Ground-state bootstrap of a Fermi–Pasta–Ulam–Tsingou chain with fixed ends

On the whole of ℝ², with ħ = 1, H = ½(p_x² + p_y²) + V and
  V = [x³ + (y − x)³ − y³] + 0.5[x⁴ + (y − x)⁴ + y⁴] − y².
Bound the ground energy E₀ on both sides.

Bounds, including derived ones, are rounded outwards (lower ones down, upper ones up). Widths and growth factors come from the printed numbers, and keep two significant digits.

Expanded, V = x⁴ − 2x³y + 3x²y² − 2xy³ + y⁴ + 3x²y − 3xy² − y². The partial derivatives of V are
  V_x = 4x³ − 6x²y + 6xy² − 2y³ + 6xy − 3y²
  V_y = −2x³ + 6x²y − 6xy² + 4y³ + 3x² − 6xy − 2y
Stationarity, ⟨[H, O]⟩ = 0, gives
  O = xp_x: ⟨p_x²⟩ = 4⟨x⁴⟩ − 6⟨x³y⟩ + 6⟨x²y²⟩ − 2⟨xy³⟩ + 6⟨x²y⟩ − 3⟨xy²⟩
  O = yp_y: ⟨p_y²⟩ = −2⟨x³y⟩ + 6⟨x²y²⟩ − 6⟨xy³⟩ + 4⟨y⁴⟩ + 3⟨x²y⟩ − 6⟨xy²⟩ − 2⟨y²⟩
  O = p_x: 4⟨x³⟩ − 6⟨x²y⟩ + 6⟨xy²⟩ − 2⟨y³⟩ + 6⟨xy⟩ − 3⟨y²⟩ = 0
  O = p_y: −2⟨x³⟩ + 6⟨x²y⟩ − 6⟨xy²⟩ + 4⟨y³⟩ + 3⟨x²⟩ − 6⟨xy⟩ − 2⟨y⟩ = 0
So E₀ = ⟨ε⟩, with ε = 3x⁴ − 6x³y + 9x²y² − 6xy³ + 3y⁴ + 7.5x²y − 7.5xy² − 2y².

Every state has ⟨O†O⟩ ≥ 0, and the ground state also has ⟨O†[H, O]⟩ ≥ 0, as O cannot lower its energy. For O = ∂_x + W, with a polynomial W, these are ⟨P⟩ ≥ 0 and ⟨N⟩ ≥ 0, where
  P = xV_x + W² − W_x, N = ½V_xx − 2WV_x + 0.5|∇W|², and likewise in the other variables.

From below:
  O = ∂_x − 0.5 + 1.6x − 0.5y + 0.6x² + 0.6xy − 0.4y²: P₁ = 4.36x⁴ − 5.28x³y + 5.88x²y² − 2.48xy³ + 0.16y⁴ + 1.92x³ + 7.32x²y − 4.88xy² + 0.4y³ + 1.96x² − 2.2xy + 0.65y² − 2.8x − 0.1y − 1.35
  O = ∂_y − 0.2 − 0.7x + 1.1y + 0.9x² − 1.5xy + 0.2y²: P₂ = 0.81x⁴ − 4.7x³y + 8.61x²y² − 6.6xy³ + 4.04y⁴ − 1.26x³ + 7.08x²y − 9.58xy² + 0.44y³ + 0.13x² − 0.94xy − 0.87y² + 1.78x − 0.84y − 1.06
  ε − 0.5P₁ − 0.5P₂ = 0.415x⁴ − 1.01x³y + 1.755x²y² − 1.46xy³ + 0.9y⁴ − 0.33x³ + 0.3x²y − 0.27xy² − 0.42y³ − 1.045x² + 1.57xy − 1.89y² + 0.51x + 0.47y + 1.205
This equals 0 + vᵀGv, where the positive pivots of G's Gaussian elimination show that it is a sum of squares:
  v = (y², xy, x², y, x, 1), G = [0.9, −0.73, 0.5141, −0.21, −0.2342, −1.004; −0.73, 0.7268, −0.505, 0.0992, 0.2213, 0.786; 0.5141, −0.505, 0.415, −0.0713, −0.165, −0.5961; −0.21, 0.0992, −0.0713, 0.118, −0.001, 0.235; −0.2342, 0.2213, −0.165, −0.001, 0.1472, 0.255; −1.004, 0.786, −0.5961, 0.235, 0.255, 1.205], pivots ≈ 0.90, 0.13, 0.064, 0.031, 0.029, 0.030
Hence E₀ ≥ 0.

Give weight 1 to x and y and weight 2 to each momentum. Both conditions, for all O up to a total weight, and stationarity, for products of two such O, form a semidefinite program in the moments. Its least and greatest ⟨H⟩ bound E₀, and its duals are checked exactly. The width between the bounds is relative to the zero-point energy, E₀ − min V ≈ 2.85.

constraints | free moments | lower | upper | width | seconds
⟨V⟩ with position moments only | 14 | −1.9498 | none | — | 0.02
weight 2, without ⟨O†[H, O]⟩ ≥ 0 | 11 | 0.13 | none | — | 0.02
weight 2 (8 operators) | 15 | 0.13 | 1.66 | 0.54 | 0.04
weight 3 (16 operators) | 33 | 0.857 | 1.16 | 0.11 | 0.1
weight 4 (30 operators) | 50 | 0.89706 | 0.944 | 0.016 | 0.5
weight 5 (50 operators) | 83 | 0.8975642 | 0.89781 | 8.6×10⁻⁵ | 3
weight 6 (80 operators) | 113 | 0.89756878 | 0.89756938 | 2.1×10⁻⁷ | 13

Trial states give E₀ ≤ 1.15 (Hartree product) and E₀ ≤ 0.89756886 (44 oscillator states a variable). The bootstrap's upper bound passes the first at weight 4.

With constraints left out at weight 5, each bound's distance from the opposite end of the best interval, [0.89756878, 0.89756886], grows by the factor in brackets:

restriction | lower | upper
momenta appear in no product | 0.859 (×8300) | 1.37 (×2000)
no product of two momenta | 0.89703 (×120) | 0.942 (×180)
no O above weight 2 mixes variables | 0.868 (×6300) | 1.09 (×800)
⟨O†[H, O]⟩ ≥ 0 only to weight 4, stationarity kept | 0.89706 (×110) | 0.944 (×190)
⟨O†O⟩ only to weight 4 | 0.897511 (×12) | 0.9055 (×33)

The same constraints bound other means. The further columns are uncertified.

mean of | certified at weight 5 | a loose optimum at weight 2, without ⟨O†[H, O]⟩ ≥ 0 | Hartree product state
x | [0.23358, 0.23399] | 0.35 | 0.14
y | [0.28534, 0.28620] | 0.28 | −0.17
x² | [0.38906, 0.38920] | 0.55 | 0.27
y² | [0.71143, 0.71209] | 1.28 | 0.35
xy | [0.29013, 0.29053] | 0.43 | −0.024
x⁴ | [0.37820, 0.37838] | 0.67 | 0.19
p_x² | [1.14523, 1.14579] | 1.14 | 1.04

The covariance of x and y is in [0.22316, 0.22389], so they are correlated. The variance of y is at least 0.629, so the dipole sum rule makes its polarizability at least 4 × 0.629² ≥ 1.582. The harmonic approximation min V + ½Σω, with min V ≈ −1.950 and ω ≈ 2.34, 4.80, gives 1.62, which is provably too high.